Five electrons on a sphere around a monopole

Five electrons move on a continuous sphere of radius R = 1.5 bohr, pierced evenly by three flux quanta (all Landau levels, no Zeeman term). In units of R and ħ²/mR², and with kinetic momenta π, H = Σ½πᵢ² + ΣV over ten pairs, with V = 1.5/r along the chord r. E is the lowest level with S = 1/2, L = 3/2.

Bounds are rounded outwards (lower ones down, upper ones up). Gaps come from the printed numbers.

Shells l = 3/2, 5/2, 7/2, 9/2, … have energies 0.75, 3.25, 6.75, 11.25, … This symmetry first occurs in the configuration (3/2)⁵, and has 1, 6, 16, 5, 20, 29, 13, … multiplets at kinetic energies 3.75, 6.25, 8.75, 9.75, 11.25, 12.25, 13.75, … So r ≤ 2 gives E ≥ 3.75 + 10 × 0.75 = 11.25.

In Legendre polynomials 1/r = ΣPₖ and r = 4/3 − (4/5)P₁ − (4/21)P₂ − (4/45)P₃ − … By exchange symmetry and angular momentum J, that state and the first of some other symmetries have these numbers of pairs.
pair | J | ⟨1/r⟩ = ⟨P₀⟩ + ⟨P₁⟩ + … | ⟨r⟩ | S = 1/2, L = 3/2 | S = 3/2, L = 3/2 | S = 1/2, L = 1/2 | S = 1/2, L = 5/2
(3/2)², antisymmetric | 0 | 1 − 3/5 + 1/5 − 1/35 = 4/7 | 16/9 | 2 | 5/4 | 3/4 | 3/4
(3/2)², antisymmetric | 2 | 1 − 3/25 − 3/25 − 1/175 = 132/175 | 2288/1575 | 4 | 25/4 | 21/4 | 21/4
(3/2)², symmetric | 1 | 1 − 11/25 + 1/25 + 3/175 = 108/175 | 176/105 | 6/5 | 3/4 | 9/4 | 29/20
(3/2)², symmetric | 3 | 1 + 9/25 + 1/25 + 1/1225 = 1716/1225 | 2288/2205 | 14/5 | 7/4 | 7/4 | 51/20
For S = 1/2, L = 3/2, first order is 3.75 + 1.5 × (1.1429 + 3.0171 + 0.7406 + 3.9223), so E ≤ 16.985. Bazley's V ≥ Π(ΠV⁻¹Π)⁻¹Π, with Π projecting on this configuration, puts 1/⟨r⟩ for ⟨1/r⟩, giving 3.75 + 1.5 × (1.1250 + 2.7535 + 0.7159 + 2.6984) ≈ 14.689, but the untouched levels start at 6.25, so only that much is proved.

Projecting V + c on all products under a kinetic cut leaves the others above cut − 10c. For example 1/(V + 0.1) ≈ 0.809 − 0.455P₁ − 0.125P₂ − 0.0590P₃ − … Against Rayleigh–Ritz there, relative to the Coulomb shift 12.4:
cut | multiplets | c | lower | upper | gap | time
8.75 | 7 | 0 | 8.750 | 16.577 | 63% | 50 ms
11.25 | 28 | 0 | 11.250 | 16.285 | 41% | 0.16 s
14.75 | 92 | 0 | 14.750 | 16.172 | 11% | 0.55 s
17.25 | 195 | 0.1 | 15.788 | 16.122 | 2.7% | 1.9 s
At the last cut c = 0 would give 15.781. Altogether 15.788 ≤ E ≤ 16.122. In the trial state's main configurations, the projected (and trial) state has weight 0.900 (0.841) in (3/2)⁵, 0.067 (0.100) in (3/2)⁴(5/2), 0.024 (0.037) in (3/2)³(5/2)², 0.004 (0.009) in (3/2)³(5/2)(7/2) and 0.004 (0.007) in (3/2)⁴(7/2), and its pairs average P₁ ≈ −0.153 (−0.156), P₂ ≈ −0.035 (−0.050) and P₃ ≈ −0.008 (−0.013).

The same method encloses those other symmetries' lowest levels.
symmetry | first in | first order | lowest level | against E
S = 3/2, L = 3/2 | (3/2)⁵ | 3.75 + 1.5 × (0.7143 + 4.7143 + 0.4629 + 2.4514) ≈ 16.264 | [15.40, 15.66] | 0.128 to 0.722 below
S = 1/2, L = 1/2 | (3/2)⁵ | 3.75 + 1.5 × (0.4286 + 3.9600 + 1.3886 + 2.4514) ≈ 16.093 | [14.75, 15.52] | 0.268 to 1.372 below
S = 1/2, L = 5/2 | (3/2)⁵ | 3.75 + 1.5 × (0.4286 + 3.9600 + 0.8949 + 3.5721) ≈ 17.033 | [14.75, 16.19] | order undecided